Three charges: a moment bootstrap for the energy, and which identities to add

Particles 1 and 2 move with masses 1 and 0.25 and charges −1 and −3, around a fixed particle 3 of charge 4. The distances of 1 and 2 from 3 are a and b, and from each other u. Throughout, ∇² stands for Σ∇ᵢ²/mᵢ and ∇f·∇g for Σ∇ᵢf·∇ᵢg/mᵢ, summed over the moving particles. E is the ground-state energy. In units with ħ = 1, in which the Coulomb energy of unit charges at unit distance is 1,
  H = −∇²/2 + V, with V = −4/a − 12/b + 3/u.
A large variational calculation gives E ≈ −20.2535 (computed), and the continuum starts at −18. The task is to prove a lower bound without a basis set.

The configurations are |a − b| ≤ u ≤ a + b. The cosines of the triangle's angles at 1, 2 and 3 are c₁ = (a² + u² − b²)/(2au), c₂ = (b² + u² − a²)/(2bu) and c = (a² + b² − u²)/(2ab). The lowest state is unique and has no nodes, so it is a function of a, b and u. With Δ = ∇²,
  |∇a|² = 1, |∇b|² = 4, |∇u|² = 5, ∇a·∇b = 0, ∇a·∇u = c₁, ∇b·∇u = 4c₂, Δa = 2/a, Δb = 8/b, Δu = 10/u.

Let ψ be the lowest state, ⟨X⟩ the mean of X with weight |ψ|², and g = ∇ ln ψ. For any function f, ⟨f(H − E)⟩ = 0, which after integrating by parts reads
  ⟨f|g|²/2 + f(V − E) − Δf/4⟩ = 0.
For any vector field Y, integrating by parts gives
  ⟨Y·g + div Y/2⟩ = 0,
where div(h∇v) = ∇h·∇v + hΔv. Here Y and ∇f must stay bounded near the charges, have no jumps, and grow at most like a power, so that no boundary term is left. The bootstrap keeps a few of these identities, forgets that they come from a wave function, and allows any probability distribution of the configuration and of g that satisfies them. The bound is the lowest energy of any allowed distribution. An identity that this distribution already satisfies can't improve it alone. One that it violates may not either, if other distributions tie with it. To prove a bound, add the identities with multipliers, so that f and Y become sums, and κ multiplies the virial theorem, ⟨|g|²/2 − V′/2⟩ = 0, where V′ is the derivative of V with respect to a dilation, which multiplies each term by its degree in length. Completing the square in g gives
  ⟨f(V − E) − κV′/2 − Δf/4 + div Y/2 − |Y|²/(2(f + κ))⟩ ≤ 0, provided that f ≥ 0 and f + κ ≥ 0.
So if the function in these brackets is nowhere negative with E₀ in place of E, then (E − E₀)⟨f⟩ ≥ 0, and E ≥ E₀. “Proved” means that this was verified rigorously for all configurations by Bernstein subdivision. Proved bounds are rounded down, and the gaps and their percentages come from the bounds and E as printed. Limits are for ε → 0⁺, and a vanishing probability can still add to a mean that is large there. The distributions are rounded, so they meet even the kept identities only to within about 3% of their terms.

Each round scans a list of 28 simple identities for single additions, taking each f with its matching Y. It also looks for groups, by adding all the identities up to some degree and, if they gain, dropping the least useful in turn. It sets aside additions that gain too little, are numerically doubtful, or would bring more than 8 new identities or 20 in all. Of the rest it keeps the one with the largest estimate of ln(old gap/new gap)/(n + 1), even if another has a better bound. Here n is the number of identities added, and the gap is to the computed E. Any other additions shown are picked afterwards, and only if their bounds are worse and don't nearly tie. The tests on the distributions also come afterwards, and play no part in the choice.

Start with (1), (2) and (3):
  (1) f = 1: ⟨|g|²⟩/2 − 4⟨1/a⟩ − 12⟨1/b⟩ + 3⟨1/u⟩ − E = 0.
  (2) Y = ∇a: ⟨∇a·g⟩ + ⟨1/a⟩ = 0.
  (3) Y = ∇b: ⟨∇b·g⟩ + 4⟨1/b⟩ = 0.
With f = 1 and Y = 4∇a + 3∇b, E ≥ −26 is proved, which leaves a gap of 5.7 to the computed E.
The allowed distribution with the lowest energy is about this one (computed), which no wave function has:
  probability 1 at a = 0.5, b = 1/ε + 0.5, u = 1/ε (particle 2 far away, in line on the same side of 3), with g = −4∇a − 3∇b
  probability 3ε at a = 0.5 + ε, b = ε, u = 0.5 (particle 2 at 3, in line on the same side of 3), with g = −4∇a − 3∇b
  probability 2ε at a = ε, b = 0.5 + ε, u = 0.5 (particle 1 at 3, in line on the same side of 3), with g = −4∇a − 3∇b

Round 1. Some of the candidate identities, tested on this distribution with E = −26:
  (4) f = u: ⟨u|g|²⟩/2 − 5⟨1/u⟩/2 + 3 − 4⟨u/a⟩ − 12⟨u/b⟩ − E⟨u⟩ = 0.
    Here the left side tends to +∞.
  (5) Y = u∇a: ⟨u∇a·g⟩ + ⟨u/a⟩ + ⟨c₁⟩/2 = 0.
    Here the left side tends to −∞.
  (6) Y = u∇b: ⟨u∇b·g⟩ + 4⟨u/b⟩ + 2⟨c₂⟩ = 0.
    Here the left side tends to −∞.
  (7) f = b: ⟨b|g|²⟩/2 − 2⟨1/b⟩ − 12 − 4⟨b/a⟩ + 3⟨b/u⟩ − E⟨b⟩ = 0.
    Here the left side tends to +∞.
  (8) f = a: ⟨a|g|²⟩/2 − ⟨1/a⟩/2 − 4 − 12⟨a/b⟩ + 3⟨a/u⟩ − E⟨a⟩ = 0.
    Here the left side is 13.0 − 2.0 − 4.0 − 18.0 + 0 + 13.0 ≈ 2.0.
  (9) Y = a∇b: ⟨a∇b·g⟩ + 4⟨a/b⟩ = 0.
    Here the left side is −6.00 + 6.00 ≈ 0.00.
  (10) Y = a∇a: ⟨a∇a·g⟩ + 3/2 = 0.
    Here the left side is −2.00 + 1.50 ≈ −0.50.
  (11) The virial theorem, from ⟨[H, G]⟩ = 0 for the generator G of dilations: ⟨|g|²⟩/2 − 2⟨1/a⟩ − 6⟨1/b⟩ + 3⟨1/u⟩/2 = 0.
    Here the left side is 26.0 − 8.0 − 18.0 + 0 ≈ 0.0.
Adding identities to those kept so far would give (computed):
  (8), (9) and (10): no gain (meaning under about 1% of what is left to gain)
  (4), (5), (6), (7), (8) and (9): E ≥ −21.5
  (11): no gain
Keep (4), (5), (6), (7), (8) and (9). Leaving one of them out would give, for example (computed):
  (4), (5), (6), (7) and (8) alone: no gain
  (4), (5), (6), (7) and (9) alone: no gain
With f = 1 + 0.8a + 0.12b + 0.63u and Y = (4.9 + 3u)∇a + (3.06 + 3a + 1.4u)∇b, E ≥ −21.58 is proved, which leaves a gap of 1.3.
The allowed distribution with the lowest energy is about this one (computed), which no wave function has:
  probability 0.55 at a = 0.176, b = 0.812, u = 0.636 (in line on the same side of 3), with g = −4.15∇a − 2.73∇b
  probability 0.27 at a = 0.44, b = 0.3, u = 0.74 (in line on opposite sides of 3), with g = −3.84∇a − 2.92∇b
  probability 0.18 at a = 1.158, b = 0.258, u = 0.9 (in line on the same side of 3), with g = −3.01∇a − 3.09∇b
  probability 0.58ε² at a = ε + ε², b = ε², u = ε (both at 3, in line on the same side of 3), with g = −4.9∇a − 3.06∇b
  probability 0.2ε² at a = ε, b = 1/ε + ε, u = 1/ε (particle 1 at 3, particle 2 far away, in line on the same side of 3), with g = −4∇a − 1.87∇b
  probability 0.021ε² at a = 1/ε², b = 1/ε² + 1/ε, u = 1/ε (both far away, in line on the same side of 3), with g = −3.26∇b

Round 2. Some of the candidate identities, tested on this distribution with E = −21.58:
  (12) Y = b∇a: ⟨b∇a·g⟩ + ⟨b/a⟩ = 0.
    Here the left side is −2.30 + 2.96 ≈ 0.66.
  (13) Y = a∇u: ⟨a∇u·g⟩ + 5⟨a/u⟩ + ⟨c₁⟩/2 = 0.
    Here the left side is −0.82 + 2.72 − 0.05 ≈ 1.85.
  (14) Y = ∇u: ⟨∇u·g⟩ + 5⟨1/u⟩ = 0.
    Here the left side is −6.23 + 7.15 ≈ 0.92.
  (15) Y = b∇b: ⟨b∇b·g⟩ + 6 = 0.
    Here the left side is −6.67 + 6.00 ≈ −0.67.
  (16) Y = u∇u: ⟨u∇u·g⟩ + 15/2 = 0.
    Here the left side is −3.95 + 7.50 ≈ 3.55.
  (17) Y = b∇u: ⟨b∇u·g⟩ + 5⟨b/u⟩ + 2⟨c₂⟩ = 0.
    Here the left side is −4.12 + 4.32 + 1.28 ≈ 1.48.
Adding identities to those kept so far would give (computed):
  (12) and (13): E ≥ −21.15
  (12): E ≥ −21.30
  (14): E ≥ −21.48
  (15): E ≥ −21.36
  (16): E ≥ −21.44
  (13): E ≥ −21.52
  (17): E ≥ −21.48
Keep (12) and (13). With f = 1 + 0.86a + 0.17b + 0.973u and Y = (4.5 + 2b + 3.3u)∇a + (3.18 + 3a + 2.5u)∇b + 0.2a∇u, E ≥ −21.19 is proved, which leaves a gap of 0.94.

Round 3. Some of the candidate identities:
  (18) f = a²: ⟨a²|g|²⟩/2 − 3/2 − 12⟨a²/b⟩ + 3⟨a²/u⟩ − 4⟨a⟩ − E⟨a²⟩ = 0.
  (19) Y = a²∇b: ⟨a²∇b·g⟩ + 4⟨a²/b⟩ = 0.
Adding identities to those kept so far would give (computed):
  (11), (18) and (19): E ≥ −20.80
  (11): E ≥ −21.06
  (16): no gain
  (10): no gain
  (14): no gain
Keep (11), (18) and (19). Leaving one of them out would give, for example (computed):
  (18) and (19) alone: E ≥ −20.90
With f = 1 + 0.58a + 0.13b + 1.36u + 0.23a², Y = (5.17 + 2.3b + 3.7u)∇a + (3.73 + 2.5a + 3.4u + 0.7a²)∇b + 0.4a∇u and κ = 0.4, E ≥ −20.81 is proved, which leaves a gap of 0.56.
One more round was tried, but did not end in a better proved bound.

With 14 identities, the gap is 9.7% of the first one, and 25% of the binding energy.